Ground-state bootstrap of a loop of three Josephson junctions

Superconducting islands 1 and 2 and the ground, 0, are joined by the junctions 1–0, 1–2 and 2–0 (area 2). A junction of the default area, 1, has capacitance C and Josephson energy 3, in units of e²/2C. A further capacitance 0.5C joins 2–0. H = 4nᵀc⁻¹n + V, where c is the capacitance matrix in units of C, nⱼ = −i ∂/∂φⱼ counts Cooper pairs, with no cut-off, and
  V = −3 cos φ₁ − 6 cos φ₂ − 3 cos(φ₁ − φ₂).
Bound the ground energy E₀ on both sides.

Bounds, including derived ones, are rounded outwards (lower ones down, upper ones up). Gaps and growth factors come from the printed numbers.

Here c = [2, −1; −1, 3.5], so the charging energy is (7n₁² + 4n₁n₂ + 4n₂²)/3. The ground state is invariant under (φ₁, φ₂) → (−φ₁, −φ₂). For an angle θ, write i[H, θ] = 2κm with [θ, m] = i, and V′ = i[m, V]. The stationarity of m sin tθ is the recursion 2κt⟨m cos tθ m⟩ = ⟨V′ sin tθ⟩ − ½κt³⟨cos tθ⟩. For instance, at t = 1:
  θ = φ₁: κ = 7/3, m = (7n₁ + 2n₂)/7, V′ = (21 sin φ₁ + 12 sin φ₂ + 15 sin(φ₁ − φ₂))/7
    ⟨m cos θ m⟩ = (63 − 49⟨cos φ₁⟩ + 45⟨cos φ₂⟩ − 63⟨cos 2φ₁⟩ − 36⟨cos(φ₁ + φ₂)⟩ + 36⟨cos(φ₁ − φ₂)⟩ − 45⟨cos(2φ₁ − φ₂)⟩)/196
  θ = φ₁ − φ₂: κ = 7/3, m = (5n₁ − 2n₂)/7, V′ = (15 sin φ₁ − 12 sin φ₂ + 21 sin(φ₁ − φ₂))/7
    ⟨m cos θ m⟩ = (63 + 36⟨cos φ₁⟩ + 45⟨cos φ₂⟩ − 49⟨cos(φ₁ − φ₂)⟩ − 45⟨cos(2φ₁ − φ₂)⟩ − 36⟨cos(φ₁ − 2φ₂)⟩ − 63⟨cos(2φ₁ − 2φ₂)⟩)/196
  θ = φ₂: κ = 4/3, m = 0.5n₁ + n₂, V′ = 1.5 sin φ₁ + 6 sin φ₂ − 1.5 sin(φ₁ − φ₂)
    ⟨m cos θ m⟩ = (36 + 9⟨cos φ₁⟩ − 8⟨cos φ₂⟩ − 9⟨cos(φ₁ + φ₂)⟩ + 9⟨cos(φ₁ − φ₂)⟩ − 36⟨cos 2φ₂⟩ − 9⟨cos(φ₁ − 2φ₂)⟩)/32

For a real periodic F, H is the local energy ε = (H exp F)/exp F plus a positive form in the operators ∂ⱼ − ∂ⱼF. Take
  F = 0.6 cos φ₁ + 1.3 cos φ₂ + 0.6 cos(φ₁ − φ₂)
  ∂₁F = −0.6 sin φ₁ − 0.6 sin(φ₁ − φ₂)
  ∂₂F = −1.3 sin φ₂ + 0.6 sin(φ₁ − φ₂)
  ε = (−295 − 318 cos φ₁ − 730 cos φ₂ + 63 cos 2φ₁ + 78 cos(φ₁ + φ₂) − 318 cos(φ₁ − φ₂) + 169 cos 2φ₂ + 90 cos(2φ₁ − φ₂) + 78 cos(φ₁ − 2φ₂) + 63 cos(2φ₁ − 2φ₂))/150
A sum of squares proves ε ≥ −8.04, so E₀ ≥ −8.04. With more harmonics,
  F = 0.77 cos φ₁ + 1.72 cos φ₂ − 0.07 cos(φ₁ + φ₂) + 0.77 cos(φ₁ − φ₂) − 0.05 cos 2φ₂ − 0.07 cos(2φ₁ − φ₂) − 0.07 cos(φ₁ − 2φ₂)
  ε = (−204388 − 98632 cos φ₁ − 248526 cos φ₂ + 38269 cos 2φ₁ + 33880 cos(φ₁ + φ₂) − 98632 cos(φ₁ − φ₂) + 108804 cos 2φ₂ + 1176 cos 3φ₁ − 9702 cos(2φ₁ + φ₂) + 25396 cos(2φ₁ − φ₂) − 17528 cos(φ₁ + 2φ₂) + 33880 cos(φ₁ − 2φ₂) − 13466 cos 3φ₂ − 12936 cos(3φ₁ − φ₂) + 735 cos(2φ₁ + 2φ₂) + 38269 cos(2φ₁ − 2φ₂) + 840 cos(φ₁ + 3φ₂) − 17528 cos(φ₁ − 3φ₂) + 400 cos 4φ₂ − 12936 cos(3φ₁ − 2φ₂) − 9702 cos(2φ₁ − 3φ₂) + 840 cos(φ₁ − 4φ₂) + 1176 cos(4φ₁ − 2φ₂) + 1176 cos(3φ₁ − 3φ₂) + 735 cos(2φ₁ − 4φ₂))/60000
Now ε ≥ −7.7, so E₀ ≥ −7.7.

At level L, an operator O combines products of up to L of V's exponentials, and of up to L − 1 with one nⱼ. Every state has ⟨O†O⟩ ≥ 0, and the ground state is stationary and has ⟨O†[H, O]⟩ ≥ 0 too. The least and greatest ⟨H⟩ that they allow bound E₀, by exactly checked semidefinite duals. The gap is from the lower bound to the best trial energy, relative to the zero-point energy, E₀ − min V ≈ 4.43.

L | operators | lower, from ⟨O†O⟩ alone | lower | upper | gap | seconds
1 | 9 | −7.95 | −7.89 | none | 0.072 | 0.06
2 | 33 | −7.595 | −7.5769 | −6.59 | 0.0013 | 0.3
3 | 75 | −7.5753 | −7.57136 | −7.514 | 2.5×10⁻⁵ | 4
4 | 135 | −7.5724 | −7.5712559 | −7.547 | 1.8×10⁻⁶ | 33

Trial states give E₀ ≤ −7.24 (a product state) and E₀ ≤ −7.5712480 (all |nⱼ| ≤ 15). With constraints left out at level 2:

restriction | lower | distance from the best trial energy grows by
no exponential multiplies an nⱼ | −7.644 | ×13
only multiples of one term's angle | −7.5782 | ×1.2
⟨O†[H, O]⟩ ≥ 0 only at level 1, stationarity kept | −7.594 | ×4.0
no product of two exponentials | −7.606 | ×6.1
no new operator uses φ₂ | −7.589 | ×3.1

The constraints bound other means too. The last two columns are uncertified.

mean of | certified at level 2, with ⟨H⟩ ≤ the trial energy | an optimum of ⟨O†O⟩ ≥ 0 at level 1 | product state
cos φ₁ | [0.7560, 0.7617] | 0.76 | 0.77
cos(φ₁ − φ₂) | [0.7560, 0.7617] | 0.76 | 0.66
cos φ₂ | [0.8479, 0.8495] | 0.85 | 0.86
n₁² | [0.521, 0.538] | 0.42 | 0.47
n₁n₂ | [−0.2695, −0.2605] | −0.21 | 0 within 10⁻⁴
n₂² | [0.8914, 0.8995] | 0.76 | 0.82

O = −0.1 sin φ₁ − sin φ₂ + 0.1 sin(φ₁ − φ₂) has zero mean, ⟨O[H, O]⟩ ≤ 1.201 and ⟨O²⟩ ≥ 0.282, so E₁ − E₀ ≤ 4.259 (diagonalization gives 4.060). With a flux phase of π/2 on junction 1–2 instead, level 2 and a trial state put E₀ in [−6.4890, −6.4852], higher by at least 1.08. With a flux phase of π on junction 1–2 instead, level 2 and a trial state put E₀ in [−4.3746, −4.3712], higher by at least 3.19. The harmonic approximation min V + ½Σω, with min V ≈ −12 and ω ≈ 4.47, 4.90, gives −7.315, which is provably too high.